Error bounds on the occupation of 15a₁ in sulfuryl chloride

Sulfuryl chloride, Cl₂O₂S, has the SMILES ClS(Cl)(=O)=O, whose order numbers its heavy atoms. The conformer taken has these (x, y, z) in Å and their images under x → −x and y → −y: Cl1 (0, 1.56, 1.04), S2 (0, 0, −0.23), O4 (1.25, 0, −0.92). Ĥ is the Coulomb Hamiltonian of 10 electrons (56 more are frozen) in 9 orbitals: 14a₁² 8b₂² 9b₂² 7b₁² 3a₂² of Hartree–Fock (RHF) in cc-pVDZ, and the span of their 4 most occupied MP2 natural virtuals. Its rounded integrals define a finite-basis problem, not the continuum one. Energies are in mEh, with totals counted from E(RHF) = −1466.139 Eh. The Fock levels are 14a₁ −546, 8b₂ −520, 9b₂ −503, 7b₁ −502, 3a₂ −502, 15a₁ 154 (38% on S2), 10b₂ 282 (50% on S2), 8b₁ 447 and 16a₁ 456. Percentages are uncertified weights of orbitals on atoms and, below, of vectors in excitations i → a of the RHF determinant (only the largest are listed).

ψ is the lowest of 1374 ¹A₁ states (in C₂v), and A is the occupation of 15a₁, the number of electrons in that orbital. Operators are projected on these states. Enclose ⟨A⟩ in ψ from the means E, a and standard deviations σ, Δ of Ĥ, A in trial states φ: configuration interaction truncated by excitation rank. A sharp floor under the second level may be used. Bounds are rounded outwards. Widths are taken from the printed bounds; other table entries, intermediate steps and diagnostics use unrounded values.

As an exception, ratios quoted in the text come from the printed numbers. Bounds on sin θ are rounded up, and the worst-case cos θ down.

The one-electron matrix of A has the rounded eigenvalues 0 (×8), 1. Filling the unrounded ones from either end with 5 pairs gives A₋ = 0 ≤ A ≤ A₊ = 2. The determinant is an eigenstate of A, with Δ = 0, and its σ² = 198² is 8.8% 8b₂ 7b₁ → 10b₂ 8b₁, 8.7% 8b₂ 9b₂ → 15a₁ 16a₁ and 6.1% 14a₁ 8b₂ → 15a₁ 10b₂. The second ¹A₁ level (89% 14a₁ → 15a₁), rounded down, is β = 409. A verified Cholesky factorization of Ĥ − β plus a rank-one term proves that only ψ lies below it (this step needs the whole matrix, and is not timed below).

Write ψ = φ cos θ + χ sin θ, with χ ⊥ φ. Any admixture of levels above β adds to the spread of φ's energy, so (Temple, Eckart) tan θ ≤ σ/(β − E), which for CISD is 37.49/(409 + 30.1): at worst, sin θ = 0.0851 and cos θ = 0.9963. If B ⪰ 0 has mean b in φ, Cauchy–Schwarz gives ⟨B⟩ ≥ ⟨ψ|B|φ⟩²/b ≥ (b cos θ − Δ sin θ)²/b for a positive bracket (Weinhold). Here a = 0.017 and Δ = 0.1547. For B = A the bracket is 0.017×0.9963 − 0.1547×0.0851 = 0.004, which adds next to nothing to A₋. For B = 2 − A the bracket is 1.983×0.9963 − 0.1547×0.0851 = 1.962, so ⟨A⟩ ≤ 2 − 1.962²/1.983 ≈ 0.06.

The same steps for each trial state, with the milliseconds taken to find it, give:
φ | dimension | ms | E | σ | a | Δ | sin θ ≤ | lower | upper
RHF | 1 | <0.1 | 0.0 | 198 | 0.000 | 0 | 0.437 | A₋ | 0.39
CISD | 67 | 0.4 | −30.1 | 37.5 | 0.017 | 0.155 | 0.0851 | A₋ | 0.058
CISDT | 277 | 3 | −30.3 | 32.6 | 0.017 | 0.156 | 0.0740 | 0.001 | 0.051
CISDTQ | 720 | 31 | −30.7 | 3.61 | 0.0178 | 0.160 | 0.00821 | 0.0153 | 0.0206
CISDTQ5 | 1119 | 130 | −30.7 | 2.20 | 0.0178 | 0.160 | 0.00501 | 0.0162 | 0.0195
CISDTQ56 | 1328 | 220 | −30.7 | 0.159 | 0.01785 | 0.160 | 0.000361 | 0.01773 | 0.01797

The width at CISDTQ56 is 1.3% of 0.0178, the distance from RHF's 0 to the uncertified true 0.0178.

Diagonalization (uncertified) gives E₀ = −30.74 and ⟨A⟩ = 0.017847, and locates the slack. For some of the trial states, the table compares the bound on sin θ that an exact E₀ would allow with the true value, and then shows what the error χ is made of and how much it changes ⟨A⟩:
φ | E − E₀ | Eckart's √((E − E₀)/(β − E₀)) | true sin θ | χ | cosine of χ and (A − a)φ | linear term, sin 2θ ⟨χ, Aφ⟩ | ⟨A⟩ − a
CISD | 0.59 | 0.037 | 0.016 | 67% quadruples | 0.14 | 0.00069 | 0.0010
CISDT | 0.43 | 0.032 | 0.014 | 96% quadruples | 0.12 | 0.00052 | 0.00075
CISDTQ | 0.0038 | 0.0030 | 0.0011 | 67% 5-fold excitations | 0.022 | 7.4×10⁻⁶ | 9.0×10⁻⁶
CISDTQ5 | 0.0013 | 0.0018 | 0.00060 | 99% 6-fold excitations | 0.016 | 3.0×10⁻⁶ | 3.6×10⁻⁶

At CISDT, the bound on sin θ is 5.3 times the truth: it allows for an error only 440 above E₀, while the root-mean-square excitation is 2380. For CISDT, (A − a)φ is 98% doubles and χ mainly quadruples, and taking the two as parallel overstates the linear term 8.3-fold.

With CISDTQ56's sin θ ≤ 0.000361, other observables are bounded too:
observable | range | RHF | a | Δ | lower | upper
dipole moment μ_z, Σqz over all charges q, about the centre of nuclear charge (in D) | [−14.3, 18.1] | 2.2831 | 2.2244 | 4.73 | 2.2210 | 2.2279
number of promoted electrons, the total occupation of the orbitals that RHF leaves empty | [0, 8] | 0 | 0.04969 | 0.314 | 0.04945 | 0.04992